Four particles with anharmonic springs in two dimensions: the lowest level of each permutation symmetry

Four particles of equal mass move in the two-dimensional continuum at zero total momentum, with H = Σpᵢ²/2m + Σv(rᵢⱼ) over 6 pairs and v(r) = r² + 0.1 r⁴. Units are ħ = m = 1. Functions of their positions are sorted by Young diagrams, from the symmetric [4] to the antisymmetric [1,1,1,1]. Bound the bottom E of the spectrum for each diagram. Which orderings follow?

Bounds and ranges are rounded outwards (lower ends down, upper ends up). Gaps come from the printed numbers.

Pairs. At zero total momentum H is the sum over pairs of ap² + v with a = 2/4 (Hall–Post), so an even pair is above that operator's lowest even level, and an odd pair above its lowest odd one. These are at least 1.502 and 3.080. On average, even pairs outnumber odd ones by the diagram's content, Σ(column − row).
Stars. H is also half the sum, over each choice of a central particle, of the others moving independently around it in ap² + v with a = 1/3 (Lévy-Leblond). They must fill its levels as if each column of the diagram were one kind of fermion. Let Fₙ be the sum of the lowest n states; labels such as 1p count the levels within a partial wave. A column of length n then contributes [(4 − n)Fₙ + nFₙ₋₁]/2. The lowest states are at or above 1.214 (1s) and 2.481 (1p ×2).
diagram | content | even, odd pairs | pairs: E ≥
[4] | 6 | 6, 0 | 9.01
[3,1] | 2 | 4, 2 | 12.16
[2,2] | 0 | 3, 3 | 13.74
[2,1,1] | −2 | 2, 4 | 15.32
[1,1,1,1] | −6 | 0, 6 | 18.48
Stars beat pairs for none of these; for [1,1,1,1] they give 2 F₃ ≥ 12.35.

Upper bounds come from one determinant for each column, a product that has exactly that symmetry because the columns fill nested sets of oscillator orbitals, the lowest being exp(−r²/2s), filled in the order x, y, xx, xy, …. With Q quanta, their internal kinetic energy is (Q + 3)/2s, and their potential energy is a sum of Talmi integrals Iₖ, the means of v in the densities r²ᵏ exp(−r²/2s). As v is convex in r², any tangent α + λr² lies below it, and that solvable problem bounds E from the same side (envelope theory). The gap to the best lower bound is relative to the trial state's kinetic energy.
diagram | Q | ⟨V⟩ | s | E ≤ | envelope: E ≥ | gap
[4] | 0 | 6I₀ | 0.316 | 9.02 | 8.76 | 0.21%
[3,1] | 1 | 4I₀ + 2I₁ | 0.309 | 12.19 | 11.80 | 0.46%
[2,2] | 2 | (11/4)I₀ + (5/2)I₁ + (3/4)I₂ | 0.303 | 15.40 | 14.89 | 6.2%
[2,1,1] | 2 | 2I₀ + 4I₁ | 0.305 | 15.34 | 14.89 | 0.24%
[1,1,1,1] | 4 | (25/4)I₁ − (5/2)I₂ + (9/4)I₃ | 0.294 | 21.96 | 21.22 | 6.2%

What follows. The bounds order 9 of the 10 pairs of diagrams, through chains of these steps: [4] is below [3,1]; [3,1] is below [2,2] and [2,1,1]; [2,2] and [2,1,1] are below [1,1,1,1]. The step from [4] to [3,1] costs between 3.140 and 3.180.